Two-electron density-matrix bounds for the thiopyrylium ion (C₅H₅S⁺) with C1–H1 at 2.2 Å, (8e, 8o)

The model geometry is planar C2v, with these bond lengths in Å: C1–C2, C1–C5 1.39; C2–C3, C4–C5 1.37; C3–S, C4–S 1.69; C1–H1 1.08; C2–H2, C5–H5 1.08; C3–H3, C4–H4 1.08. Angles: C5–C1–C2 123°, C3–C2–C1 123°, H2–C2–C1 119°, H3–C3–C2 121°. From there C1–H1 is set to 2.2 Å, the pieces moving rigidly. H is the Coulomb Hamiltonian of 8 electrons in the 8 natural orbitals of a ¹A₁ CASSCF/6-31G solution, with 21 inner orbitals (11 a₁, 1 a₂, 2 b₁, 7 b₂) kept full. This finite model is defined by its integrals in double precision, and its lower bounds say nothing about the continuum.

Orbitals (C2v labels; main atomic weights):
1 (a₁): σ(C1–C2, C1–C5); C2/C5 2p 43%, C1 2s 41%
2 (b₂): σ(C1–C2, C1–C5); C1 2p 48%, C2/C5 2p 40%
3 (b₁): π(C1–C2, C1–C5); C2/C5 2p 47%, C1 2p 40%
4 (a₁): σ(C1–H1); H1 1s 46%, C1 2p 42%
5 (a₁): σ*(C1–H1); H1 1s 54%, C1 2p 33%
6 (b₁): π*(C1–C2, C1–C5); C1 2p 57%, C2/C5 2p 26%
7 (b₂): σ*(C1–C2, C1–C5); C1 2p 44%, C2/C5 2p 28%
8 (a₁): σ*(C1–C2, C1–C5); C1/C2/C5 2p 43%, C1 2s 34%

The determinant Φ with occupations |22220000⟩ lies at −589.1747 hartree. E is H's lowest singlet eigenvalue, in millihartree (mEh) from there, and −E will be called the correlation energy. How closely does each positivity condition bound E, and what does it forbid?

Energy bounds are rounded outwards (lower ones down, upper ones up). The gaps and percentages that follow come from the printed numbers, and are rounded down where marked ≥.

⟨H⟩ is linear in the one- and two-electron density matrices (the moments), so its minimum under conditions that every state obeys is a lower bound, here certified in interval arithmetic. The minimizing moments are called the optimum. With annihilators a, occupations n = a†a and their total N, ⟨B†B⟩ ≥ 0 for any linear combination B of monomials aa (D), a†a† (Q) or a†a (G). For aaa (T1) or a†aa (T2), the three-electron terms cancel in ⟨B†B + BB†⟩ ≥ 0. The moments are spin-invariant, and obey the sum rules ⟨X(N − 8)⟩ = ⟨XS_z⟩ = 0 for X = 1 or a†a. So the 8 electrons form 10 singlet and 18 triplet pairs, as do the 8 holes. The 352 distinct moments fill blocks of these sizes.
operators | A₁ | A₂ | B₁ | B₂
D, Q, spin 0 | 16 | 4 | 8 | 8
D, Q, spin 1 | 8 | 4 | 8 | 8
G, spin 0 | 24 | 8 | 16 | 16
G, spin 1 | 24 | 8 | 16 | 16
T1, spin 1/2 | 52 | 32 | 42 | 42
T1, spin 3/2 | 12 | 16 | 14 | 14
T2, spin 1/2 | 160 | 96 | 128 | 128
T2, spin 3/2 | 64 | 48 | 56 | 56

H couples Φ by V = 185 mEh to a function with occupations |22202000⟩ that lies Δ = 351 above it, so those two alone reach about Δ/2 − √(V² + Δ²/4) = −80. Full CI (492 ¹A₁ functions) gives a state Ψ with the leading weights |22220000⟩ 0.819, |22202000⟩ 0.137, |22020200⟩ 0.0097, |22111100⟩ 0.0077, |21120110⟩ 0.0045, |12120101⟩ 0.0038 and occupations 1.983, 1.981, 1.956, 1.704, 0.296, 0.046, 0.017, 0.016. Ψ proves E ≤ −147.246 and is numerically exact, so a lower bound's gap to that is its own slack. Among cheaper upper bounds, CISD (51 functions) gives −133.7, CISDT (159 functions) gives −135.1 and CISDTQ (333 functions) gives −146.72.

In the ladder, Pauli caps each spin orbital at one electron. An eigenvalue is the least value of a condition's mean square over B with coefficients of norm 1, and the last column has those below −10⁻⁵ of the next two conditions, at each optimum.
conditions | E ≥ | gap | gap over −E | seconds | eigenvalues
D | −3919 | 3771.754 | 2562% | 0.1 | Q −2.9, G −12
D+Pauli | −2177 | 2029.754 | 1378% | 0.1 | Q −1.0, G −4.1
DQ | −671 | 523.754 | 356% | 0.2 | G −1.7, T1 −0.32
DG | −167.9 | 20.654 | 14% | 0.3 | Q −0.051, T1 −0.050
DQG | −163.37 | 16.124 | 11% | 0.3 | T1 −0.0096, T2 −0.015
DQG+T1 | −152.19 | 4.944 | 3.4% | 0.7 | T2 −0.0023
DQG+T2 | −147.769 | 0.523 | 0.36% | 3.3 | –
DQG+T1+T2 | −147.769 | 0.523 | 0.36% | 3.4 | –

D alone lets orbital 2 [σ(C1–C2, C1–C5)] hold 3.90 electrons, and Pauli closes 46% of the D gap.

The D+Pauli optimum violates Q, for example on orbitals 1, 2 [σ(C1–C2, C1–C5)]. Take B₁ = a†₁↑a†₂↓ and B₂ = a†₁↓a†₂↑.
rounded mean of | Ψ | D+Pauli
B₁†B₁ = (1−n₁↑)(1−n₂↓) = 1 − n₁↑ − n₂↓ + n₁↑n₂↓ | 0.002 | −0.010
B₂†B₂ = (1−n₁↓)(1−n₂↑) = 1 − n₁↓ − n₂↑ + n₁↓n₂↑ | 0.002 | −0.010
B₁†B₂ = a₂↓a₁↑a†₁↓a†₂↑ = a†₁↓a†₂↑a₂↓a₁↑ | −0.002 | 0.986
The last column's −0.010 for B₁ is already impossible, and the cross term makes it worse. For B = B₁ − B₂, ⟨B†B⟩ = −0.010 − 0.010 − 2×0.986 = −1.992, against 0.008 in Ψ. In all, Q closes 74% of the D+Pauli gap. Imposing this 2×2 block alone gives E ≥ −1899, or 18% of the gain from Q. All of Q on these 2 orbitals gives E ≥ −1677, or 33% of that gain.

The DQ optimum violates G, for example on orbitals 1 [σ(C1–C2, C1–C5)], 4 [σ(C1–H1)], 5 [σ*(C1–H1)] and 8 [σ*(C1–C2, C1–C5)]. Take B₁ = a†₅↑a₁↓ and B₂ = a†₄↑a₈↓.
rounded mean of | Ψ | DQ
B₁†B₁ = n₁↓(1−n₅↑) = n₁↓ − n₁↓n₅↑ | 0.845 | 0.588
B₂†B₂ = (1−n₄↑)n₈↓ = n₈↓ − n₄↑n₈↓ | 0.002 | 0.006
B₁†B₂ = a†₁↓a₅↑a†₄↑a₈↓ = a†₁↓a†₄↑a₈↓a₅↑ | 0.014 | 0.282
In the last column the cross term's size exceeds the Cauchy–Schwarz limit √(0.588×0.006) = 0.059. For B = B₁ − 2B₂, ⟨B†B⟩ = 0.588 + 4×0.006 − 4×0.282 = −0.516, against 0.797 in Ψ. In all, G closes 97% of the DQ gap. Imposing this 2×2 block alone gives E ≥ −663, or 1.6% of the gain from G. All of G on these 4 orbitals gives E ≥ −601, or 14% of that gain.

The DG optimum violates Q, for example on orbitals 1 [σ(C1–C2, C1–C5)], 4 [σ(C1–H1)] and 5 [σ*(C1–H1)]. Take B₁ = a†₁↑a†₁↓ and B₂ = a†₄↑a†₅↓.
rounded mean of | Ψ | DG
B₁†B₁ = (1−n₁↑)(1−n₁↓) = 1 − n₁↑ − n₁↓ + n₁↑n₁↓ | 0.003 | 0.007
B₂†B₂ = (1−n₄↑)(1−n₅↓) = 1 − n₄↑ − n₅↓ + n₄↑n₅↓ | 0.003 | 0.002
B₁†B₂ = a₁↓a₁↑a†₄↑a†₅↓ = a†₄↑a†₅↓a₁↓a₁↑ | 0.000 | −0.017
In the last column the cross term's size exceeds the Cauchy–Schwarz limit √(0.007×0.002) = 0.004. For B = B₁ + B₂, ⟨B†B⟩ = 0.007 + 0.002 − 2×0.017 = −0.025, against 0.006 in Ψ. In all, Q closes 22% of the DG gap. Imposing this 2×2 block alone gives E ≥ −167.7, or 4.4% of the gain from Q. All of Q on these 3 orbitals gives E ≥ −166.92, or 22% of that gain.

The DQG optimum violates T1, for example on orbitals 3 [π(C1–C2, C1–C5)], 4 [σ(C1–H1)], 5 [σ*(C1–H1)] and 6 [π*(C1–C2, C1–C5)]. Take B₁ = a₅↑a₃↓a₃↑ and B₂ = a₆↑a₄↓a₃↑ (braces are anticommutators).
rounded mean of | Ψ | DQG
{B₁†, B₁} = n₃↑n₃↓n₅↑ + (1−n₃↑)(1−n₃↓)(1−n₅↑) = 1 − n₃↑ − n₃↓ − n₅↑ + n₃↑n₃↓ + n₃↑n₅↑ + n₃↓n₅↑ | 0.1501 | 0.1530
{B₂†, B₂} = n₃↑n₄↓n₆↑ + (1−n₃↑)(1−n₄↓)(1−n₆↑) | 0.0053 | 0.0013
{B₁†, B₂} = [n₃↑ + (1−n₃↑)]a†₃↓a†₅↑a₆↑a₄↓ = a†₃↓a†₅↑a₆↑a₄↓ | −0.0211 | −0.0261
In the last column the cross term's size exceeds the Cauchy–Schwarz limit √(0.1530×0.0013) = 0.0141. For B = B₁ + 4B₂, ⟨B†B + BB†⟩ = 0.1530 + 16×0.0013 − 8×0.0261 = −0.0350, against 0.0661 in Ψ. In all, T1 closes 69% of the DQG gap. Imposing this 2×2 block alone gives E ≥ −163.28, or 0.8% of the gain from T1. All of T1 on these 4 orbitals gives E ≥ −162.46, or 8.1% of that gain.

The DQG optimum violates T2, for example on orbitals 3 [π(C1–C2, C1–C5)], 4 [σ(C1–H1)], 5 [σ*(C1–H1)] and 6 [π*(C1–C2, C1–C5)]. Take B₁ = a†₄↓a₅↓a₃↑ and B₂ = a†₄↓a₆↓a₄↑.
rounded mean of | Ψ | DQG
{B₁†, B₁} = n₃↑(1−n₄↓)n₅↓ + (1−n₃↑)n₄↓(1−n₅↓) = n₄↓ − n₃↑n₄↓ + n₃↑n₅↓ − n₄↓n₅↓ | 0.1546 | 0.1579
{B₂†, B₂} = n₄↑(1−n₄↓)n₆↓ + (1−n₄↑)n₄↓(1−n₆↓) | 0.0056 | 0.0010
{B₁†, B₂} = [(1−n₄↓) + n₄↓]a†₃↑a†₅↓a₆↓a₄↑ = a†₃↑a†₅↓a₆↓a₄↑ | −0.0211 | −0.0261
In the last column the cross term's size exceeds the Cauchy–Schwarz limit √(0.1579×0.0010) = 0.0126. For B = B₁ + 4B₂, ⟨B†B + BB†⟩ = 0.1579 + 16×0.0010 − 8×0.0261 = −0.0349, against 0.0754 in Ψ. In all, T2 closes 97% of the DQG gap. Imposing this 2×2 block alone gives E ≥ −163.28, or 0.6% of the gain from T2. All of T2 on these 4 orbitals gives E ≥ −162.32, or 6.7% of that gain.

The DQG+T1 optimum violates T2, for example on orbitals 1, 2 [σ(C1–C2, C1–C5)], 3 [π(C1–C2, C1–C5)], 4 [σ(C1–H1)], 6 [π*(C1–C2, C1–C5)] and 8 [σ*(C1–C2, C1–C5)]. Take B₁ = a†₈↓a₆↑a₁↑, B₂ = a†₂↓a₃↑a₂↑, B₃ = a†₁↓a₃↑a₁↑ and B₄ = a†₄↓a₄↑a₃↑, with {B₁†, B₂} = {B₁†, B₄} = 0.
rounded mean of | Ψ | DQG+T1
{B₁†, B₁} = n₁↑n₆↑(1−n₈↓) + (1−n₁↑)(1−n₆↑)n₈↓ = n₈↓ + n₁↑n₆↑ − n₁↑n₈↓ − n₆↑n₈↓ | 0.02168 | 0.02326
{B₂†, B₂} = n₂↑(1−n₂↓)n₃↑ + (1−n₂↑)n₂↓(1−n₃↑) | 0.00456 | 0.00412
{B₃†, B₃} = n₁↑(1−n₁↓)n₃↑ + (1−n₁↑)n₁↓(1−n₃↑) | 0.00359 | 0.00226
{B₄†, B₄} = n₃↑n₄↑(1−n₄↓) + (1−n₃↑)(1−n₄↑)n₄↓ | 0.00166 | 0.00146
{B₁†, B₃} = [n₁↑ + (1−n₁↑)]a†₁↓a†₆↑a₈↓a₃↑ = a†₁↓a†₆↑a₈↓a₃↑ | −0.00454 | −0.00491
{B₂†, B₃} = [n₃↑ + (1−n₃↑)]a†₁↓a†₂↑a₂↓a₁↑ = a†₁↓a†₂↑a₂↓a₁↑ | −0.00182 | −0.00154
{B₂†, B₄} = −[n₃↑ + (1−n₃↑)]a†₂↑a†₄↓a₄↑a₂↓ = −a†₂↑a†₄↓a₄↑a₂↓ | 0.00065 | 0.00103
{B₃†, B₄} = −[n₃↑ + (1−n₃↑)]a†₁↑a†₄↓a₄↑a₁↓ = −a†₁↑a†₄↓a₄↑a₁↓ | 0.00064 | 0.00078
For B = B₁ + 2B₂ + 4B₃ − 3B₄, the last column gives ⟨B†B + BB†⟩ = 0.02326 + 4×0.00412 + 16×0.00226 + 9×0.00146 − 8×0.00491 − 16×0.00154 − 12×0.00103 − 24×0.00078 = −0.00596, against 0.02370 in Ψ. In all, T2 closes 89% of the DQG+T1 gap. Imposing this 4×4 block alone gains next to nothing. All of T2 on these 6 orbitals gives E ≥ −152.12, or 1.6% of the gain from T2.

The optima's moments, here and above, are uncertified. In this selection, n with no arrow counts both spins, and S is an orbital's spin.
rounded mean of | Ψ | DQG+T1+T2 | DQG+T1 | DQG | DQ
n₁ | 1.983 | 1.983 | 1.982 | 1.978 | 1.776
n₂ | 1.981 | 1.981 | 1.977 | 1.978 | 1.769
n₃ | 1.956 | 1.955 | 1.952 | 1.945 | 1.703
n₄ | 1.704 | 1.704 | 1.701 | 1.699 | 1.350
n₅ | 0.296 | 0.296 | 0.301 | 0.302 | 0.660
n₆ | 0.046 | 0.047 | 0.052 | 0.056 | 0.297
n₇ | 0.017 | 0.017 | 0.018 | 0.021 | 0.223
n₈ | 0.016 | 0.016 | 0.018 | 0.022 | 0.221
a†₅↑a†₅↓a₄↓a₄↑ | −0.347 | −0.346 | −0.347 | −0.352 | −0.186
a†₆↑a†₆↓a₃↓a₃↑ | −0.107 | −0.109 | −0.110 | −0.124 | −0.300
a†₇↑a†₇↓a₂↓a₂↑ | −0.049 | −0.050 | −0.052 | −0.053 | −0.267
S₃·S₆ | −0.006 | −0.006 | −0.006 | −0.006 | −0.023
S₅·S₆ | −0.006 | −0.007 | −0.007 | −0.005 | −0.068

So −147.769 ≤ E ≤ −147.246. CISD provably holds at least 133.7/163.37 ≥ 81.8% of the correlation energy by DQG, and 133.7/147.769 ≥ 90.4% by DQG+T1+T2.